Bounds on the strength of the ¹Ag → ¹Au line of trans-FNNF

FNNF is a chain F–N–N–F with dihedral angle τ (0° is cis), with its middle bond along z, lying in the yz plane when planar. It has F–N = 1.37 Å, N–N = 1.22 Å, ∠FNN = 106° and τ = 180°. Ĥ is the Coulomb Hamiltonian of 24 electrons (8 more are frozen) in 14 orbitals: 3ag² 3bu² 4ag² 4bu² 5ag² 5bu² 1au² 1bg² 6ag² 6bu² 2au² 7ag² of Hartree–Fock (RHF) in cc-pVDZ, and the lowest 2 of the 4 virtual combinations closest to the STO-3G space. Its rounded integrals define a finite-basis problem, not the continuum one. Energies are in mEh, with totals counted from E(RHF) = −307.599 Eh. The Fock levels are 3ag −1725 (68% on F), 3bu −1685 (85% on F), 4ag −1392 (71% on N), 4bu −955 (53% on N), 5ag −816 (59% on F), 5bu −803 (55% on F), 1au −781 (63% on F), 1bg −729 (96% on F), 6ag −690 (91% on F), 6bu −645 (63% on F), 2au −546 (64% on N), 7ag −544 (78% on N), 2bg 124 (96% on N) and 7bu 250 (52% on N). Percentages are uncertified weights of orbitals on sets of like atoms and, below, of vectors in excitations i → a of the RHF determinant (only the largest are listed). The active orbitals are then relaxed to minimize the mean energy of the two states below (CASSCF), and keep their names.

ψ₀ is the lowest of 857 ¹Ag states and ψ₁ the lowest of 760 ¹Au states (in C₂h), ω above it. Bound T = |⟨ψ₁|Σx|ψ₀⟩|, with the sum over electrons, in bohr, and this component's oscillator strength f = ⅔ωT² (ω in Eh), given sharp floors under the next level of each symmetry. The trial pairs φ₀, φ₁ start from the determinant with RHF's occupations and its best combination of single excitations (rank 0/1), and are improved by the Ritz method in their Krylov spaces. Bounds are rounded outwards. Widths are taken from the printed bounds; other table entries, intermediate steps and diagnostics use unrounded values.

As an exception, the bounds on f come from the printed ones on T and ω. The sines s₀ and s₁ and the margin e are rounded up, and the percentage after “at least” down.

ψ₁ is 72% 6bu → 2bg and 18% 2au 7ag → 2bg². The second levels, rounded down and proved by untimed Cholesky factorizations, are β = 348 for ¹Ag (44% 7ag² → 2bg²) and 366 for ¹Au (58% 5bu → 2bg). Filling the highest eigenvalues of x in these orbitals, 0.75, 0.72, 0.58, 0.58, 0, 0, 0, 0, 0, 0, −0.58 and −0.58, with 24 electrons gives ‖Σx‖ ≤ 3.0.

A trial state with mean energy E and spread σ is within an angle tan θ ≤ σ/(β − E) of its target; call the resulting sines s₀ and s₁. Let t = |⟨φ₁|Σx|φ₀⟩|, and let Δ_j = √(‖Σx φ_j‖² − t²) be the size of whatever else the operator makes of φ_j. Splitting each ψ along and across its φ, Cauchy–Schwarz puts T within e = s₁Δ₀ + s₀Δ₁ + s₀s₁‖Σx‖ of t cos θ₀ cos θ₁.

At Krylov 8, tan θ₀ ≤ 8.369/(348 + 73.0) and tan θ₁ ≤ 39.26/(366 − 229.2), so s₀ = 0.0199 and s₁ = 0.276. There t = 0.4143, Δ₀ = 0.816 (80% 4bu → 2bg and 7.6% 5bu → 2bg) and Δ₁ = 0.782 (37% 4bu 6bu → 2bg² and 22% 6bu² → 2bg²). So e = 0.276×0.816 + 0.0199×0.782 + 0.0199×0.276×3.0 ≈ 0.258, and T lies between 0.9610×0.4143 − e and 0.4143 + e, in [0.14, 0.68]. Temple's corrections σ²/(β − E) are 0.166 and 11.3, which put ω in [290, 303] about E₁ − E₀ = 302.2.
trial pair | dimensions | ms | t | Δ₀ | Δ₁ | s₀ | s₁ | T | ω | f
rank 0/1 | 1/5 | 0.6 | 0.4575 | 0.828 | 0.786 | no bound, as E > β | – | – | – | –
Krylov 2 | 2/2 | 4 | 0.4341 | 0.805 | 0.785 | 0.406 | 0.946 | [0, 2.7] | [−303, 420] | ≤ 2.1
Krylov 4 | 4/4 | 8 | 0.4130 | 0.806 | 0.775 | 0.160 | 0.776 | [0, 1.6] | [142, 331] | [0, 0.57]
Krylov 6 | 6/6 | 11 | 0.4054 | 0.817 | 0.776 | 0.0511 | 0.511 | [0, 0.95] | [258, 307] | [0, 0.19]
Krylov 8 | 8/8 | 14 | 0.4143 | 0.816 | 0.782 | 0.0199 | 0.276 | [0.14, 0.68] | [290, 303] | [0.003, 0.094]
Krylov 12 | 12/12 | 19 | 0.4437 | 0.800 | 0.796 | 0.00356 | 0.0978 | [0.35, 0.53] | [299.3, 300.7] | [0.024, 0.057]
Krylov 16 | 16/16 | 23 | 0.4508 | 0.796 | 0.798 | 0.000393 | 0.0401 | [0.418, 0.484] | [300.26, 300.49] | [0.034, 0.047]
Krylov 24 | 24/24 | 33 | 0.4516 | 0.795 | 0.799 | 4.22×10⁻⁶ | 0.00172 | [0.4502, 0.4530] | [300.458, 300.459] | [0.04059, 0.04111]

At Krylov 24, 99.8% of e comes from the upper state's angle alone; the upper state is 139 below its β, and the lower one 421. T's interval, of first order in the errors, is 0.62% of its middle wide, while ω's, of second order, is 0.00033%. This space has no diffuse or outer correlating orbitals, so the real line can lie far from the model's. The starting pair gives f = 0.0501, at least 21% too high.

Varying N–N, with new orbitals, Krylov 24 gives (omitting any geometry where the exact T or ω is too small, or ψ₁ is far from the starting φ₁):
N–N | upper state | s₀ | s₁ | T | ω
1.10 Å | 82% 6bu → 2bg | 3.94×10⁻⁶ | 0.00142 | [0.3940, 0.3964] | [339.564, 339.566]
1.22 Å | 72% 6bu → 2bg and 18% 2au 7ag → 2bg² | 4.22×10⁻⁶ | 0.00172 | [0.4502, 0.4530] | [300.458, 300.459]
1.30 Å | 63% 6bu → 2bg and 27% 7ag 2au → 2bg² | 6.35×10⁻⁶ | 0.00153 | [0.4739, 0.4764] | [275.808, 275.809]

So T rises at each step from 1.10 Å to 1.30 Å. The energy ω falls at each step from 1.10 Å to 1.30 Å.